Testing a trial state with one node for a quadratic-plus-sextic potential on the line

(a) A particle on the line has H = −d²/dx² + V with V = x⁶/2 + 2x² (ħ²/2m = 1). E₀ < E₁ < … are its levels among even states. By symmetry all formulas are written for x > 0. The state ψ = (x² − 1/5)φ with φ = e^(−x²) has as many nodes as the eigenfunction of E₁, and mean energy C. Prove or refute the claim E₁ ≤ C.
(b) As in (a), with V = 4x⁶ + 2x², ψ = (x² − 1/8)φ and φ = e^(−3x²/2).
(c) As in (a), with V = 9x⁶ + 2x², ψ = (x² − 1/8)φ and φ = e^(−3x²/2).

Bounds are rounded outwards (lower ones down, upper ones up), and C is rounded towards E₁. Gaps and percentages come from the rounded numbers as printed.

(a) The variational principle covers the trial state only if it is orthogonal to the exact lowest state. Here ψ′/φ = 12x/5 − 2x³. Averaging over the normalized φ², ⟨xⁿ⁺²⟩/⟨xⁿ⟩ = (n + 1)/4, so ⟨x²⟩ = 1/4, ⟨x⁴⟩ = 3/16, ⟨x⁶⟩ = 15/64, ⟨x⁸⟩ = 105/256 and ⟨x¹⁰⟩ = 945/1024. Then
  norm = ⟨x⁴ − 2x²/5 + 1/25⟩ = 3/16 − 1/10 + 1/25 = 51/400
  kinetic = ⟨4x⁶ − 48x⁴/5 + 144x²/25⟩ = 15/16 − 9/5 + 36/25 = 231/400
  potential = ⟨x¹⁰/2 − x⁸/5 + 101x⁶/50 − 4x⁴/5 + 2x²/25⟩ = 945/2048 − 21/256 + 303/640 − 3/20 + 1/50 = 37009/51200
so C = (231/400 + 37009/51200)/(51/400) = 66577/6528 > 10.19.

The harmonic potential V₀ = 4x² has levels eₙ = 2(4n + 1). Since
  V − V₀ + 25/16 = x⁶/2 − 2x² + 25/16 = (1/2)x²(x² − 1)² + (x² − 5/4)² ≥ 0
min–max gives E₁ ≥ 10 − 25/16 = 135/16.

A second Ritz value is always an upper bound. Take φ = e^(−5x²/4) and the orthogonal χ = (x² − 1/5)φ. Matrix elements are taken as (g, Hh) = ∫(g′h′ + Vgh). Averaging over the normalized φ², ⟨xⁿ⁺²⟩/⟨xⁿ⟩ = (n + 1)/5, so ⟨x²⟩ = 1/5, ⟨x⁴⟩ = 3/25, ⟨x⁶⟩ = 3/25, ⟨x⁸⟩ = 21/125 and ⟨x¹⁰⟩ = 189/625. Then
  (φ, Hφ) = ⟨x⁶/2 + 33x²/4⟩ = 3/50 + 33/20 = 171/100
  (φ, Hχ) = ⟨x⁸/2 − x⁶/10 + 33x⁴/4 − 133x²/20⟩ = 21/250 − 3/250 + 99/100 − 133/100 = −67/250
  (χ, Hχ) = ⟨x¹⁰/2 − x⁸/5 + 827x⁶/100 − 133x⁴/10 + 633x²/100⟩ = 189/1250 − 21/625 + 2481/2500 − 399/250 + 633/500 = 39/50
  ‖χ‖² = ⟨x⁴ − 2x²/5 + 1/25⟩ = 3/25 − 2/25 + 1/25 = 2/25
The Ritz values solve (E − 171/100)(E − 39/4) = 4489/5000, so E₀ ≤ 573/100 − √((201/50)² + 4489/5000) < 1.60 and E₁ ≤ 573/100 + √((201/50)² + 4489/5000) < 9.87. That is less than C, so the claim is true here.

So 8.43 ≤ E₁ ≤ 9.87, a gap of 18% of the spacing E₁ − E₀ (8.11). Numerically (uncertified) E₁ ≈ 9.702. On the same scale the lower bound misses it by 16%, and the upper by 2.1%.

(b) Here ψ′/φ = 19x/8 − 3x³. Averaging over the normalized φ², ⟨xⁿ⁺²⟩/⟨xⁿ⟩ = (n + 1)/6, so ⟨x²⟩ = 1/6, ⟨x⁴⟩ = 1/12, ⟨x⁶⟩ = 5/72, ⟨x⁸⟩ = 35/432 and ⟨x¹⁰⟩ = 35/288. Then
  norm = ⟨x⁴ − x²/4 + 1/64⟩ = 1/12 − 1/24 + 1/64 = 11/192
  kinetic = ⟨9x⁶ − 57x⁴/4 + 361x²/64⟩ = 5/8 − 19/16 + 361/384 = 145/384
  potential = ⟨4x¹⁰ − x⁸ + 33x⁶/16 − x⁴/2 + x²/32⟩ = 35/72 − 35/432 + 55/384 − 1/24 + 1/192 = 1769/3456
so C = (145/384 + 1769/3456)/(11/192) = 1537/99 > 15.52.

The harmonic potential V₀ = 9x² has levels eₙ = 3(4n + 1). Since
  V − V₀ + 29/8 = 4x⁶ − 7x² + 29/8 = 4x²(x² − 3/4)² + 6(x² − 37/48)² + 23/384 ≥ 0
min–max gives E₁ ≥ 15 − 29/8 = 91/8.

Take φ = e^(−2x²) and the orthogonal χ = (x² − 1/8)φ. Averaging over the normalized φ², ⟨xⁿ⁺²⟩/⟨xⁿ⟩ = (n + 1)/8, so ⟨x²⟩ = 1/8, ⟨x⁴⟩ = 3/64, ⟨x⁶⟩ = 15/512, ⟨x⁸⟩ = 105/4096 and ⟨x¹⁰⟩ = 945/32768. Then
  (φ, Hφ) = ⟨4x⁶ + 18x²⟩ = 15/128 + 9/4 = 303/128
  (φ, Hχ) = ⟨4x⁸ − x⁶/2 + 18x⁴ − 41x²/4⟩ = 105/1024 − 15/1024 + 27/32 − 41/32 = −179/512
  (χ, Hχ) = ⟨4x¹⁰ − x⁸ + 289x⁶/16 − 41x⁴/2 + 201x²/32⟩ = 945/8192 − 105/4096 + 4335/8192 − 123/128 + 201/256 = 1815/4096
  ‖χ‖² = ⟨x⁴ − x²/4 + 1/64⟩ = 3/64 − 1/32 + 1/64 = 1/32
The Ritz values solve (E − 303/128)(E − 1815/128) = 32041/8192, so E₀ ≤ 1059/128 − √((189/32)² + 32041/8192) < 2.05 and E₁ ≤ 1059/128 + √((189/32)² + 32041/8192) < 14.51. That is less than C, so the claim is true here.

So 11.37 ≤ E₁ ≤ 14.51, a gap of 26% of the spacing E₁ − E₀ (12.1). Numerically (uncertified) E₁ ≈ 14.095. On the same scale the lower bound misses it by 23%, and the upper by 3.4%.

(c) Here ψ′/φ = 19x/8 − 3x³. Averaging over the normalized φ², ⟨xⁿ⁺²⟩/⟨xⁿ⟩ = (n + 1)/6, so ⟨x²⟩ = 1/6, ⟨x⁴⟩ = 1/12, ⟨x⁶⟩ = 5/72, ⟨x⁸⟩ = 35/432 and ⟨x¹⁰⟩ = 35/288. Then
  norm = ⟨x⁴ − x²/4 + 1/64⟩ = 1/12 − 1/24 + 1/64 = 11/192
  kinetic = ⟨9x⁶ − 57x⁴/4 + 361x²/64⟩ = 5/8 − 19/16 + 361/384 = 145/384
  potential = ⟨9x¹⁰ − 9x⁸/4 + 137x⁶/64 − x⁴/2 + x²/32⟩ = 35/32 − 35/192 + 685/4608 − 1/24 + 1/192 = 4717/4608
so C = (145/384 + 4717/4608)/(11/192) = 587/24 > 24.45.

Let ξ = P exp(−∫W dx) have one node in x > 0. States that vanish at ξ's node form a subspace of codimension one, on which Barta's argument works on each side, so E₁ ≥ inf U with U = Hξ/ξ = V + W′ − W² + (2WP′ − P″)/P. W is chosen to cancel the pole, and primes mean d/dx. Take P = x² − 3/20 and W = 7x³/4 + 737x/240. Then
  2WP′ − P″ = 7x⁴ + 737x²/60 − 2 = (7x² + 40/3)(x² − 3/20)
  V + W′ − W² = 95x⁶/16 − 5159x⁴/480 − 125569x²/57600 + 737/240
  U = 95x⁶/16 − 5159x⁴/480 + 277631x²/57600 + 3937/240
  U − 261/16 = (x² − 11/12)²(95x²/16 + 6/55) + 5x⁴/176 + 37x²/1200 ≥ 0
so E₁ ≥ 261/16 > 16.31.

Take φ = e^(−5x²/2) and the orthogonal χ = (x² − 1/10)φ. Averaging over the normalized φ², ⟨xⁿ⁺²⟩/⟨xⁿ⟩ = (n + 1)/10, so ⟨x²⟩ = 1/10, ⟨x⁴⟩ = 3/100, ⟨x⁶⟩ = 3/200, ⟨x⁸⟩ = 21/2000 and ⟨x¹⁰⟩ = 189/20000. Then
  (φ, Hφ) = ⟨9x⁶ + 27x²⟩ = 27/200 + 27/10 = 567/200
  (φ, Hχ) = ⟨9x⁸ − 9x⁶/10 + 27x⁴ − 127x²/10⟩ = 189/2000 − 27/2000 + 81/100 − 127/100 = −379/1000
  (χ, Hχ) = ⟨9x¹⁰ − 9x⁸/5 + 2709x⁶/100 − 127x⁴/5 + 627x²/100⟩ = 1701/20000 − 189/10000 + 8127/20000 − 381/500 + 627/1000 = 27/80
  ‖χ‖² = ⟨x⁴ − x²/5 + 1/100⟩ = 3/100 − 1/50 + 1/100 = 1/50
The Ritz values solve (E − 567/200)(E − 135/8) = 143641/20000, so E₀ ≤ 1971/200 − √((351/50)² + 143641/20000) < 2.35 and E₁ ≤ 1971/200 + √((351/50)² + 143641/20000) < 17.37. That is less than C, so the claim is true here.

So 16.31 ≤ E₁ ≤ 17.37, a gap of 7.4% of the spacing E₁ − E₀ (14.4). Numerically (uncertified) E₁ ≈ 16.751. On the same scale the lower bound misses it by 3.1%, and the upper by 4.3%.